Raising a lower bound a few operators at a time: 3 electrons in 5 orbitals of AlSi at 2.75 Å

AlSi, with its nuclei 2.75 Å apart along z. We keep 3 electrons in 5 localized ROHF/cc-pVDZ orbitals of the doublet, and freeze the other 24. Filled in the mean field: 1 = πx(Al–Si). Half filled: 2 = py(Si). Empty: 3 = πx*(Al–Si), 4 = py(Al), 5 = pz(Si).

Let a_p and b_p remove an up and a down electron from orbital p, and E_pq = a_p†a_q + b_p†b_q. Then H = Σ h_pq E_pq + ½ Σ (pq|rs) (E_pq E_rs − δ_qr E_ps) is defined by these rounded integrals, with h_pq = h_qp and (pq|rs) = (qp|rs) = (rs|pq). Any others are set to zero. That can drop small repulsion integrals, apart from their mean field, which we add to h. With that and the rounding, this H is only a model of the active space. Energies are in millihartree.
h11 = −741, h22 = −777, h33 = −585, h44 = −547, h55 = −752, h13 = 89, h24 = 38
(11|11) = 271, (11|22) = 261, (11|33) = 241, (11|44) = 208, (11|55) = 278, (22|22) = 320, (22|33) = 220, (22|44) = 203, (22|55) = 310, (33|33) = 261, (33|44) = 242, (33|55) = 232, (44|44) = 289, (44|55) = 199, (55|55) = 380
(12|12) = 13, (13|13) = 68, (14|14) = 6, (15|15) = 14, (23|23) = 7, (24|24) = 33, (25|25) = 18, (34|34) = 12, (35|35) = 11, (45|45) = 7
(11|13) = −37, (11|24) = −20, (22|13) = −56, (22|24) = −46, (33|13) = 13, (33|24) = 6, (44|13) = 35, (44|24) = 31, (55|13) = −68, (55|24) = −46
(12|14) = −2, (12|23) = −7, (12|34) = 7, (13|24) = 37, (14|23) = 5, (14|34) = 6, (15|35) = −8, (25|45) = −6

E₀ is the lowest energy of this finite-basis H for 3 electrons with total spin 1/2. ⟨H⟩ is linear in the moments γ_pq = ⟨E_pq⟩ and Γ(pq|rs) = ⟨E_pq E_rs⟩ − δ_qr γ_ps, the spin-free one- and two-electron reduced density matrices (RDMs). As H is real, we can take the state to be real, with γ_pq = γ_qp and Γ(pq|rs) = Γ(rs|pq) = Γ(qp|sr). Minimizing ⟨H⟩ over all values of the moments that meet a chosen set of necessary conditions is a semidefinite program, and gives a lower bound (the variational 2-RDM method, or bootstrap).

Our operators are the excitations E_pq, the triplet excitations M_pq = √6 b_p†a_q, the singlet pairs S_pq = b_q a_p + b_p a_q, the triplet pairs T_pq = √6 a_q a_p, the hole pairs S† and T†, and c_p = √2 a_p and c†. The square roots only clear fractions. Averaging a state over all directions of its spin leaves γ and Γ unchanged, so we always do so, for trial states too. Then γ and Γ determine the averages of our operators' products. Normal ordering gives
⟨E_pq†E_rs⟩ = δ_pr γ_qs + Γ(qp|rs)
⟨M_pq†M_rs⟩ = 3δ_pr γ_qs − Γ(qp|rs) − 2Γ(qs|rp)
⟨S_pq†S_rs⟩ = Γ(pr|qs) + Γ(ps|qr)
⟨T_pq†T_rs⟩ = Γ(pr|qs) − Γ(ps|qr)
For holes, add 2δ_pq w_rs + 2δ_rs w_pq − δ_ps w_rq − δ_rq w_ps to each Γ(pq|rs), where w = δ − γ.

The N-representability conditions that we impose are:
- Sum rules, two for the number of electrons and one for the total spin: R = Σ γ_pp − 3, R_pq = Σ_r Γ(pq|rr) − 2γ_pq and V = Σ Γ(pq|qp) are zero.
- Box bounds: 0 ≤ γ_pp ≤ 2, 0 ≤ Γ(pp|qq) ≤ 4, and any other γ is within ±1 and Γ within ±2.
- ⟨A†A⟩ ≥ 0 for each single operator A above.
- The square O†O has ⟨O†O⟩ ≥ 0 for every real combination O of the operators in a chosen basis, so that their moment matrix ⟨A†B⟩ is positive semidefinite. It has a block for each type of operator, and the constant 1 counts as type E. Complete blocks give the P (S, T), Q (S†, T†) and G (E, M) conditions.

This H is small enough to diagonalize, so we do that first. To make a trial state, we take the main kets of the exact lowest state, and optimize and round their amplitudes. This trial state, which we don't normalize, gives an upper bound. In its kets, pq creates the singlet pair a_p†b_q† + a_q†b_p†, pp creates a_p†b_p†, and a lone p creates a_p†.
ψ = 50|11 2⟩ − 15|33 2⟩ − 8|23 1⟩ − 4|13 4⟩ + 3|33 4⟩ + 2|34 1⟩ − 2|55 2⟩
Its energy is U ≈ −1507.920, and its correlation energy, counted from its first ket, is 29. The orbitals hold 1.77, 0.98, 0.22, 0.02 and 0.00 electrons, each rounded separately. By the gap we mean U minus the lower bound, and by a gain or loss a rise or fall of the lower bound. We also solve with complete blocks beforehand, and use that bound and E₀ to judge our progress and decide when to stop.

We start with these operators in the basis:
Complete blocks: M, S†, T†
The bound is then −1921.

At each step we look for single operators or small groups that would rule out the current minimizer, and shortlist them, mainly by cheap estimates that use ψ. We try each candidate by solving again, and keep the one that raises the bound most per operator. Those that we show or work through are picked afterwards: the winner, and a sample that favours large gains and violations. Choices are made before rounding, and ties or very near ties are broken arbitrarily. Gains, losses and computed bounds follow from the rounded gaps, so a very small gain or loss shows as zero. Moments, matrix entries, weights and other diagnostics are each rounded from unrounded values, so they can disagree in the last digits, or show as zero when small. Numbers are computed in floating point unless they are called proved. Proved bounds are rounded outwards, and the windows between them come from the printed numbers, as do percentages. By the minimizer we mean the optimal moments, taken near their analytic centre if they aren't unique.

The dual solution is a certificate: it writes ⟨H⟩ as the bound plus nonnegative terms, such as weighted squares. A term's slack is its value in ψ, so the slacks add up to the gap and show where the bound, or ψ, falls short. In a tight certificate, an operator's square can therefore have a large weight only if the operator nearly annihilates ψ. A certificate's split into squares isn't unique, so squares that we quote in different places can come from different splits. If a square averages to −v at the minimizer, forcing it up to zero should raise the bound by about kv²/2, where k is its stiffness. A new operator often gains more than that, since it allows other squares too. One extra solve gives the stiffness of every square: 1/k = gᵀ(∇²Φ)⁻¹g, where g is the gradient of that average with respect to the independent moments, and Φ = −μ Σ log det is the interior-point solver's barrier, summed over the blocks and scalar inequalities, at the central path's point with μ = gap/200.

Step 1. The gap is 413. We try 22 candidates, and show 7.
Slack in each block or other part of the certificate, leaving out any that rounds to zero: single operators 3, M 220, S† 46, T† 144.
Terms with most slack, taking at most one from each block: the square of T34† + 0.75 T14† − 0.36 T23† + 0.33 T12† with weight 26 has 144; the square of M53 + 0.73 M51 + 0.1 M35 + 0.09 M15 with weight 25 has 96; the square of S33† + 0.9 S55† + 0.89 S11† + 0.71 S22† + … with weight 7.2 has 46.
The off-diagonal moments that lower the minimizer's energy most, relative to ψ, are Γ(13|55) = 1.08 (0.00 in ψ; coefficient −136 in ⟨H⟩, counting every term with this moment), Γ(13|44) = −1.21 (−0.01 in ψ; coefficient 70 in ⟨H⟩), Γ(13|24) = −1.11 (−0.16 in ψ; coefficient 74 in ⟨H⟩) and Γ(13|22) = 0.68 (0.10 in ψ; coefficient −112 in ⟨H⟩).
add | lowest eigenvector of the enlarged matrix | eigenvalue −v | eigenvector's square in ψ | k | kv²/2 | gain
E13, E31, E44 | 0.6 E44 + 0.6 E13 + 0.6 E31 | −1.7 | 0.29 | 150 | 217 | 93
E31, E55 | 0.8 E31 − 0.6 E55 | −0.79 | 1.1 | 99 | 31 | 6
S14, S34 | 0.7 S14 + 0.7 S34 | −0.39 | 0.011 | 220 | 17 | 14
T12, T14, T34 | 0.8 T34 + 0.5 T14 + 0.4 T12 | −2.3 | 0.23 | 120 | 317 | 133
T13, T24 | 0.7 T24 + 0.7 T13 | −2.0 | 0.03 | 4.0 | 8 | 2
T14, T23, T34 | 0.7 T34 + 0.6 T14 − 0.3 T23 | −2.3 | 0.05 | 160 | 423 | 151
T14, T34 | 0.7 T34 + 0.7 T14 | −2.0 | 0.01 | 64 | 128 | 68
We keep T14, T23 and T34. The new certificate has T23 in the square of T34 + 0.93 T14 − 0.53 T23, with weight 36, and its cross terms with T23 supply 35 of the coefficient 74 of Γ(13|42) in ⟨H⟩.

Step 2. The gap is 261.7. We try 22 candidates, and show 9.
Slack by part: box bounds 2, single operators 6, M 111, S† 138, T 5.
Terms with most slack: the square of S33† + 0.76 S11† + 0.73 S44† + 0.73 S55† + … with weight 11 has 65; the square of M53 + 0.69 M51 + 0.33 M35 + 0.29 M15 with weight 11 has 38.
(a) The minimizer has Γ(15|35) = 0.30 (−0.01 in ψ; coefficient −16 in ⟨H⟩), Γ(11|33) = 0, Γ(13|31) = 0 and Γ(55|55) = 0.16. For O = S13 − 0.8 S55,
⟨O†O⟩ = [Γ(11|33) + Γ(13|31)] + 1.28Γ(55|55) − 3.2Γ(15|35) = 0.00 + 0.20 − 0.96 = −0.76, against 0.077 in ψ.
Adding S13 and S55 would give the enlarged matrix the lowest eigenvalue −0.45, whose eigenvector's square has stiffness 45, which suggests a gain of 4.6. They gain 2.8.
(b) The minimizer has Γ(13|55) = 0.97 (0.00 in ψ; coefficient −136 in ⟨H⟩), Γ(15|53) = −0.57 (0.00 in ψ; coefficient −16 in ⟨H⟩), Γ(11|55) = 0.04, Γ(15|51) = 0.04, Γ(33|55) = 0.49 and Γ(35|53) = −0.33. For O = T15 − 0.8 T35,
⟨O†O⟩ = [Γ(11|55) − Γ(15|51)] + 0.64[Γ(33|55) − Γ(35|53)] − 1.6[Γ(13|55) − Γ(15|53)] = 0.00 + 0.52 − 2.46 = −1.94, against 0 in ψ.
Adding T15 and T35 would give eigenvalue −1.2 and stiffness 17, so we expect 12. They gain 4.7, though neither helps alone.
(c) The minimizer has Γ(11|22) = 0.33 (1.75 in ψ) and Γ(24|33) = −0.33 (−0.05 in ψ; coefficient 12 in ⟨H⟩). For A = T23, B = T12 and C = T34,
⟨A†A⟩ = Γ(22|33) − Γ(23|32) = 0.13
⟨A†B⟩ = Γ(12|23) − Γ(13|22) = 0.23, ⟨B†B⟩ = Γ(11|22) − Γ(12|21) = 0.47
⟨A†C⟩ = Γ(23|34) − Γ(24|33) = 0.28, ⟨B†C⟩ = Γ(13|24) − Γ(14|23) = −0.20, ⟨C†C⟩ = Γ(33|44) − Γ(34|43) = 0.58
So O = A − 0.5B − 0.5C has ⟨O†O⟩ = −0.22, against 0.64 in ψ.
Adding T12 would give eigenvalue −0.19 and stiffness 46, so we expect 0.8. It gains 2.0.
Gains from other candidates: E13, E42 and E55 → 18.9; S11, S13 and S33 → 59.7; S13 and S33 → 41.9; S14 and S34 → 25.3; S24 and S44 → 43.6; T13 and T24 → 1.2.
We keep S24 and S44. Since S24 takes an electron from the nearly empty py(Al), it nearly annihilates ψ, and its square averages to about 0 there. The new certificate has S24 in the square of S44 + 0.63 S24, with weight 48.

Step 3. The gap is 218.1. We try 22 candidates, and show 7.
Off the diagonal, the energy is lowered most by Γ(13|55) = 0.93 (0.00 in ψ; coefficient −136 in ⟨H⟩), Γ(24|55) = 0.68 (0.00 in ψ; coefficient −92 in ⟨H⟩) and Γ(13|24) = −0.77 (−0.16 in ψ; coefficient 74 in ⟨H⟩).
The minimizer has Γ(13|24) = −0.77 (−0.16 in ψ; coefficient 74 in ⟨H⟩) and Γ(11|22) = 0.75 (1.75 in ψ). For A = T12, B = T34 and C = T14,
⟨A†A⟩ = Γ(11|22) − Γ(12|21) = 0.84
⟨A†B⟩ = Γ(13|24) − Γ(14|23) = −0.96, ⟨B†B⟩ = Γ(33|44) − Γ(34|43) = 0.55
⟨A†C⟩ = Γ(11|24) − Γ(12|41) = −0.64, ⟨B†C⟩ = Γ(13|44) − Γ(14|43) = −0.42, ⟨C†C⟩ = Γ(11|44) − Γ(14|41) = 0.32
So O = A + B + 0.9C has ⟨O†O⟩ = −2.2, against 2.2 in ψ.
Adding T12 would give eigenvalue −0.78 and stiffness 55, so we expect 17. It gains 19.0.
Other candidates:
add | eigenvector | −v | in ψ | k | kv²/2 | gain
E24, E31, E55 | 0.6 E31 − 0.6 E55 + 0.6 E24 | −1.0 | 0.51 | 76 | 38 | 20.7
E35, E53 | 0.8 E53 + 0.7 E35 | −0.23 | 0.15 | 48 | 1.3 | 1.5
S11, S13, S33 | 0.7 S33 + 0.5 S13 + 0.4 S11 + 0.1 S44 | −1.3 | 0.18 | 200 | 169 | 60.0
S13, S33 | 0.7 S33 + 0.7 S13 + 0.2 S44 + 0.1 S24 | −1.0 | 0.08 | 130 | 65 | 35.4
S22 | 0.8 S44 + 0.6 S22 − 0.2 S24 | −0.73 | 0 | 37 | 10 | 6.7
S55 | 0.8 S55 − 0.5 S24 + 0.4 S44 | −0.31 | 0.003 | 16 | 0.8 | 1.0
We keep S11, S13 and S33. To see why S33 and S11 go together, note that S33|33 2⟩ = S11|11 2⟩. These kets have amplitudes −15 and 50 in ψ, so they cancel in S33 + 0.3 S11. Its square averages to 0.012 in ψ, against 0.32 for S33 alone. The new certificate has S11 in the square of S13 + 0.82 S33 + 0.44 S11 + 0.16 S44 + …, with weight 35, and its cross terms with S11 supply 51 of the coefficient 68 of Γ(13|13) in ⟨H⟩.

Step 4. The gap is 158.1. We try 22 candidates, and show 9.
Slack by part: single operators 1, M 73, S 9, S† 69, T 6.
Terms with most slack: the square of S14† + 0.89 S34† + 0.53 S23† + 0.3 S12† with weight 25 has 44; the square of M23 − 0.6 M41 − 0.12 M14 + 0.05 M12 + … with weight 17 has 32; the square of S13 + 0.82 S33 + 0.44 S11 + 0.16 S44 + … with weight 35 has 9.
(a) The minimizer has Γ(13|24) = −1.04 (−0.16 in ψ; coefficient 74 in ⟨H⟩), Γ(13|55) = 0.75 (0.00 in ψ; coefficient −136 in ⟨H⟩), Γ(24|55) = 0.71 (0.00 in ψ; coefficient −92 in ⟨H⟩), γ22 = 0.77, γ33 = 0.37, γ55 = 0.52, Γ(13|31) = 0.02, Γ(24|42) = 0.17 and Γ(55|55) = 0. For O = E13 + 0.8 E42 − 0.8 E55,
⟨O†O⟩ = [γ33 + Γ(13|31)] + 0.64[γ22 + Γ(24|42)] + 0.64[γ55 + Γ(55|55)] + 1.6Γ(13|24) − 1.6Γ(13|55) − 1.28Γ(24|55) = 0.39 + 0.60 + 0.33 − 1.66 − 1.20 − 0.91 = −2.45, against 0.58 in ψ.
Adding E13, E42 and E55 would give eigenvalue −1.1 and stiffness 57, so we expect 34. They gain 16.7.
(b) The minimizer has Γ(14|23) = 0.52 (0.02 in ψ; coefficient 10 in ⟨H⟩), Γ(11|22) = 0.99 (1.75 in ψ), Γ(12|21) = −0.29, Γ(33|44) = 0.09 and Γ(34|43) = −0.09. For O = T34 + 0.7 T12,
⟨O†O⟩ = [Γ(33|44) − Γ(34|43)] + 0.49[Γ(11|22) − Γ(12|21)] + 1.4[Γ(13|24) − Γ(14|23)] = 0.18 + 0.63 − 2.18 = −1.37, against 1.1 in ψ.
Adding T12 would give eigenvalue −1.4 and stiffness 29, so we expect 28. It gains 29.4.
(c) The minimizer has Γ(11|11) = 0.58 (1.71 in ψ), Γ(35|35) = −0.24 (0.02 in ψ; coefficient 11 in ⟨H⟩), Γ(15|15) = −0.32 (−0.07 in ψ; coefficient 14 in ⟨H⟩), Γ(13|13) = −0.32 and Γ(33|33) = 0.20. For O = S55 + 0.7 S33 + 0.6 S11,
⟨O†O⟩ = 2Γ(55|55) + 0.98Γ(33|33) + 0.72Γ(11|11) + 2.8Γ(35|35) + 2.4Γ(15|15) + 1.68Γ(13|13) = 0.00 + 0.20 + 0.42 − 0.67 − 0.77 − 0.54 = −1.36, against 0.43 in ψ.
Adding S55 would give eigenvalue −1.0 and stiffness 27, so we expect 14. It gains 8.0.
Gains from other candidates: E13 and E55 → 2.0; E15 and E53 → 0.1; E24 and E31 → 0.8; E24, E31 and E55 → 12.9; E24 and E55 → 0.2; S22 → 3.8.
We keep T12, which takes a triplet pair from πx(Al–Si) and py(Si).

Step 5. The gap is 128.7. We try 17 candidates, and show 7.
Off the diagonal, the energy is lowered most by Γ(22|24) = 0.47 (0.00 in ψ; coefficient −92 in ⟨H⟩), Γ(13|55) = 0.31 (0.00 in ψ; coefficient −136 in ⟨H⟩), Γ(13|44) = −0.41 (−0.01 in ψ; coefficient 70 in ⟨H⟩) and Γ(13|24) = −0.44 (−0.16 in ψ; coefficient 74 in ⟨H⟩).
The minimizer has Γ(35|35) = −0.28 (0.02 in ψ; coefficient 11 in ⟨H⟩), Γ(11|11) = 0.68 (1.71 in ψ), Γ(15|15) = −0.38 (−0.07 in ψ; coefficient 14 in ⟨H⟩), Γ(13|13) = −0.45, Γ(33|33) = 0.30 and Γ(55|55) = 0. For O = S55 + 0.8 S33 + 0.6 S11,
⟨O†O⟩ = 2Γ(55|55) + 1.28Γ(33|33) + 0.72Γ(11|11) + 3.2Γ(35|35) + 2.4Γ(15|15) + 1.92Γ(13|13) = 0.00 + 0.38 + 0.49 − 0.90 − 0.91 − 0.86 = −1.80, against 0.36 in ψ.
Adding S55 would give eigenvalue −1.1 and stiffness 27, so we expect 16. It gains 9.4.
Other candidates:
add | eigenvector | −v | in ψ | k | kv²/2 | gain
E13, E31, E44 | 0.7 E13 + 0.6 E44 + 0.4 E31 | −0.24 | 0.12 | 250 | 7.2 | 6.8
E13, E44, E55 | 0.6 E13 − 0.6 E55 + 0.5 E44 | −0.26 | 0.087 | 100 | 3.4 | 3.4
E21, E23 | 0.7 E23 − 0.7 E21 | −0.036 | 0.22 | 36 | <0.1 | 0.0
E25, E52 | 0.9 E25 + 0.4 E52 | −0.037 | 0.15 | 77 | 0.1 | 0.0
S22 | 0.8 S22 − 0.6 S24 + 0.3 S44 + 0.08 S33 + … | −0.75 | 0.006 | 22 | 6.2 | 7.5
T13, T24 | 0.7 T13 + 0.7 T24 | −0.63 | 0.035 | 2.8 | 0.6 | 0.4
We keep S55, which takes a singlet pair from pz(Si). Since S55 takes an electron from the nearly empty pz(Si), it nearly annihilates ψ, and its square averages to only 0.0055 there. The new certificate has S55 in the square of S55 + 0.35 S44 − 0.32 S13 + 0.26 S11 + …, with weight 11, and its cross terms with S55 supply 12 of the coefficient 14 of Γ(15|15) in ⟨H⟩.

Step 6. The gap is 119.3. We try 15 candidates, and show 7.
The minimizer has Γ(14|32) = 0.34 (0.00 in ψ; coefficient 10 in ⟨H⟩), Γ(12|34) = −0.34 (0.00 in ψ; coefficient 14 in ⟨H⟩), Γ(11|33) = 0.02, Γ(13|31) = 0.02, Γ(22|44) = 0.18 and Γ(24|42) = 0.18. For O = T13 + T24,
⟨O†O⟩ = [Γ(11|33) − Γ(13|31)] + [Γ(22|44) − Γ(24|42)] + 2[Γ(12|34) − Γ(14|32)] = 0.00 + 0.00 − 1.36 = −1.36, against 0.07 in ψ.
Adding T13 and T24 would give eigenvalue −0.68 and stiffness 3.5, so we expect 0.8. They gain 0.6, though neither helps alone.
Other candidates:
add | eigenvector | −v | in ψ | k | kv²/2 | gain
E12, E14 | 0.8 E12 − 0.6 E14 | −0.26 | 0.080 | 28 | 0.9 | 0.8
E12, E14, E43 | 0.8 E12 − 0.4 E14 + 0.4 E43 | −0.40 | 0.11 | 21 | 1.7 | 1.6
E12, E32 | 0.9 E12 − 0.3 E32 | −0.036 | 0.055 | 37 | <0.1 | 0.0
E12, E43 | 0.8 E12 + 0.6 E43 | −0.21 | 0.15 | 13 | 0.3 | 0.3
E13, E31, E44 | 0.7 E13 + 0.6 E44 + 0.4 E31 | −0.22 | 0.092 | 260 | 6.3 | 6.1
S22 | 0.7 S22 − 0.5 S24 + 0.4 S55 + 0.3 S44 + … | −1.2 | 0.02 | 40 | 29 | 16.6
We keep S22, which takes a singlet pair from py(Si).

Step 7. The gap is 102.7. We try 15 candidates, and show 7.
add | eigenvector | −v | in ψ | k | kv²/2 | gain
E13, E31, E44 | 0.7 E13 + 0.6 E44 + 0.4 E31 | −0.23 | 0.072 | 250 | 6.6 | 6.8
E13, E44 | 0.8 E13 + 0.6 E44 | −0.017 | 0.13 | 290 | <0.1 | 0.1
S12, S14, S34 | 0.8 S34 + 0.4 S14 + 0.4 S12 | −0.58 | 0.043 | 510 | 86 | 59.2
S12, S34 | 0.8 S34 + 0.5 S12 | −0.49 | 0.14 | 280 | 34 | 27.1
S14, S23, S34 | 0.7 S34 + 0.6 S14 + 0.4 S23 | −0.61 | 0.012 | 460 | 86 | 58.2
S14, S34 | 0.7 S34 + 0.7 S14 | −0.48 | 0.012 | 280 | 32 | 40.3
T25, T45 | 0.8 T25 − 0.6 T45 | −0.057 | 0.0026 | 20 | <0.1 | 0.1
We keep S14 and S34. The new certificate has S34 in the square of S34 + 0.64 S14, with weight 85.

Step 8. The gap is 62.4. We try 15 candidates.
Terms with most slack: the square of M43 − 0.63 M21 − 0.52 M41 + 0.18 M23 + … with weight 5.6 has 17; the square of S12† + 0.66 S34† + 0.16 S14† + 0.08 S23† with weight 14 has 10.
Off the diagonal, the energy is lowered most by Γ(13|24) = −0.79 (−0.16 in ψ; coefficient 74 in ⟨H⟩), Γ(13|22) = 0.37 (0.10 in ψ; coefficient −112 in ⟨H⟩) and Γ(22|24) = 0.32 (0.00 in ψ; coefficient −92 in ⟨H⟩).
As a check, we then solve for each operator not yet in block S, with these gains: S12 → 18.9; S15 → 0.0; S23 → 17.9; S25 → 0.0; S35 → 0.0; S45 → 0.0.
The best of these is also the best of our candidates. We keep S12, which takes a singlet pair from πx(Al–Si) and py(Si). Note that S34|13 4⟩ = S12|11 2⟩ and S34|34 1⟩ = −2 S12|11 2⟩. In ψ, |13 4⟩, |34 1⟩ and |11 2⟩ have amplitudes −4, 2 and 50, so they cancel in S34 + 0.16 S12. Its square averages to 0.0010 in ψ, against 0.025 for S34 alone. The new certificate has S12 in the square of S34 + 0.32 S12 + 0.25 S14, with weight 83, and its cross terms with S12 supply 54 of the coefficient 74 of Γ(13|24) in ⟨H⟩.

Step 9. The gap is 43.5. We try 10 candidates, and show 7.
Terms with most slack: the square of M43 − 0.4 M21 − 0.29 M41 − 0.15 M23 + … with weight 12 has 16; the square of T34 + 0.34 T14 + 0.3 T12 − 0.07 T23 with weight 34 has 4.3; the square of S33 + 0.51 S11 + 0.28 S55 + 0.25 S22 + … with weight 24 has 3.8.
(a) The minimizer has Γ(11|24) = 0.53 (−0.02 in ψ; coefficient −40 in ⟨H⟩) and Γ(22|33) = 0.02 (0.20 in ψ). For A = S23, B = S14 and C = S12,
⟨A†A⟩ = Γ(22|33) + Γ(23|32) = 0
⟨A†B⟩ = Γ(12|43) + Γ(13|42) = −0.20, ⟨B†B⟩ = Γ(11|44) + Γ(14|41) = 0.23
⟨A†C⟩ = Γ(12|23) + Γ(13|22) = 0.22, ⟨B†C⟩ = Γ(11|24) + Γ(12|41) = 0.41, ⟨C†C⟩ = Γ(11|22) + Γ(12|21) = 0.73
So O = A + 0.8B − 0.5C has ⟨O†O⟩ = −0.54, against 0.082 in ψ.
Adding S23 would give eigenvalue −0.31 and stiffness 130, so we expect 6.2. It gains 8.9.
(b) The minimizer has Γ(24|55) = 0.10 (0.00 in ψ; coefficient −92 in ⟨H⟩), Γ(25|54) = −0.08 (0.00 in ψ; coefficient −12 in ⟨H⟩), Γ(22|55) = 0, Γ(25|52) = 0, Γ(44|55) = 0.02 and Γ(45|54) = −0.02. For O = T25 − 0.9 T45,
⟨O†O⟩ = [Γ(22|55) − Γ(25|52)] + 0.81[Γ(44|55) − Γ(45|54)] − 1.8[Γ(24|55) − Γ(25|54)] = 0.00 + 0.03 − 0.32 = −0.29, against 0.004 in ψ.
Adding T25 and T45 would give eigenvalue −0.16 and stiffness 16, so we expect 0.2. They gain 0.5, though neither helps alone.
Gains from other candidates: E13, E31 and E42 → 1.2; E13 and E42 → 0.0; E25 and E45 → 0.2; T13 and T24 → 0.0; T15 and T35 → 0.1.
We keep S23, which takes a singlet pair from py(Si) and πx*(Al–Si). Note that S23|23 1⟩ = −2 S12|11 2⟩. These kets have amplitudes −8 and 50 in ψ, so they cancel in S23 − 0.32 S12. Its square averages to 0.053 in ψ, against 0.16 for S23 alone. The new certificate has S23 in the square of S23 + 0.99 S14 + 0.74 S34 − 0.28 S12, with weight 18, and its cross terms with S23 supply 36 of the coefficient 74 of Γ(13|42) in ⟨H⟩.

Step 10. The gap is 34.6. We try 15 candidates, and show 4.
Gains from some candidates: E13, E42 and E55 → 4.4; E25 and E45 → 0.9; T15 and T35 → 1.2; T25 and T45 → 3.0.
A larger group can help where its members can't. So when progress is slow, we may also add many of a block's operators at once, and repeatedly drop those that the certificate needs least. Of the groups along the way that are small enough for one step (never over 14) and keep over 15% of the gain that the pruning starts with, we take the one that gains most per operator. Blocks that are hardly violated or lack fewer than four operators are left out. A dash means that the operators added gain too little to be worth pruning, or that pruning left no such group.
block | lowest eigenvalue if complete | missing operators | gain from all | group left by pruning | its gain | per operator
E | −0.72 | 26 | 29.0 | 1, E11, E13, E24, E31, E33, E42, E44 | 27.8 | 3.5
S | −0.060 | 4 | 0.4 | – | – | –
T | −0.46 | 6 | 4.7 | T25, T45 | 3.0 | 1.5
We keep the constant, E11, E13, E24, E31, E33, E42 and E44.

With 23 operators added, the bound is −1514.76 and the gap is 6.84. We stop here to keep the program small.

To judge what completing one block would gain, we can add up kv²/2 over the negative eigenvectors that it would have at the last minimizer:
block | lowest eigenvalue | Σ kv²/2 | gain
E | −0.15 | 1.4 | 1.24
S | −0.041 | 0.13 | 0.35
T | −0.36 | 0.61 | 0.81
Completing every block, which gives all of P, Q and G, would leave a gap of 5.51. Adding the T1 and T2 conditions as well, ⟨O†O + OO†⟩ ≥ 0 for every cubic O, would leave 3.26.

For a proof in whole numbers, we take the conditions that we chose, and leave out operators or split blocks wherever that loses little. We then search for whole numbers near their sum-of-squares certificate for 40⟨H⟩, by lattice reduction and simulated annealing, having found nothing good enough for 4⟨H⟩, 10⟨H⟩ or 20⟨H⟩. Each Gram matrix Z below is given by its lower triangle. It is positive semidefinite, since in Gaussian elimination no pivot is negative, and a zero pivot has only zeros beside it, and so Σ Z_AB ⟨A†B⟩ ≥ 0.

E44: 1893
1: −1814 1771
E13: 1724 −1649 1582
E24: 1621 −1559 1477 1392
E33: 1184 −1151 1082 1016 754
E11: 744 −733 675 640 475 305
E31: 671 −642 614 575 420 263 239
E42: 415 −398 381 356 261 163 148 92
Pivots: 1893, 33, 12, 2.8, 2.3, 0.13, 0.34, 0.05

M13: 149
M24: 129 128
M33: −130 −111 116
M55: 55 48 −52 51
M44: −54 −54 46 −8 29
M11: 56 51 −49 24 −20 22
M31: −32 −28 28 −11 12 −12 7
Pivots: 149, 16, 2.4, 24, 0.71, 0.20, 0.03

M14: 126
M23: −80 51
M34: −41 26 15
Pivots: 126, 0.21, 1.7

M15: 284
M35: 232 192
M51: −14 −12 1
Pivots: 284, 2.5, 0.18

M45: 176
M25: 144 118
M52: −12 −10 1
Pivots: 176, 0.18, 0

S44: 1114
S13: 120 1081
S33: 120 469 1050
S55: 70 −178 110 474
S24: 273 109 42 −138 370
S22: 152 −84 55 165 −141 141
S11: 60 −4 316 119 −26 62 128
Pivots: 1114, 1068, 842, 398, 250, 1.6, 1.2

S34: 1830
S14: 604 372
S23: 67 261 342
S12: 320 −13 −154 139
Pivots: 1830, 173, 9.0, 1.3

S22†: 138
S11†: 68 42
S13†: −56 −33 27
S24†: −27 −14 11 6
S33†: 15 9 −7 −3 2
Pivots: 138, 8.5, 0.83, 0.47, 0.02

T34: 1575
T14: 489 510
T23: −289 277 435
T12: 176 −35 −126 43
Pivots: 1575, 358, 6.5, 0.33

Single squares, with |O|² = O†O: 415|S25|² + 517|S15|² + 836|T24|² + 673|T13|²
Sum rules: −19357 R + 4628 R11 − 4424 R13 + 5630 R22 − 3008 R24 + 2495 R33 + 1534 R44 + 6593 R55 + 212 V
Subtract the averages of all these from 40⟨H⟩. For example, these coefficients of 40⟨H⟩ split as follows:
γ13: 7120 = −2392 (E) + 504 (M) + 160 (S†) + 8848 (sum rules)
Γ(11|13): −2960 = 1876 (E) − 264 (M) − 16 (S) − 132 (S†) − 4424 (sum rules)
Γ(12|21): 520 = 139 (S) − 43 (T) + 424 (sum rules)
Γ(12|23): −560 = −308 (S) − 252 (T)
Γ(13|13): 2720 = 1228 (E) + 192 (M) + 1264 (S) + 36 (S†)
Γ(13|22): −4480 = −308 (S) + 252 (T) − 4424 (sum rules)
Γ(13|24): 2960 = 1912 (E) + 56 (M) + 640 (S) + 352 (T)
Γ(13|42): 2960 = 3250 (E) − 258 (M) + 522 (S) − 554 (T)
The remainder is −60636 + Γ(11|11) + 3Γ(33|33) + 472Γ(33|55) + 169Γ(44|55), which by the box bounds is at least −60636.
So E₀ ≥ −60636/40. The computed bound was −1514.76, so this shorter proof gives up 1.14.

With the trial state, we have proved −1515.90 ≤ E₀ ≤ −1507.91, a window of 7.99, or 28% of ψ's correlation energy. Our earlier diagonalization gave E₀ ≈ −1508.44, so the lower bound is off by 7.46 and the upper by 0.53.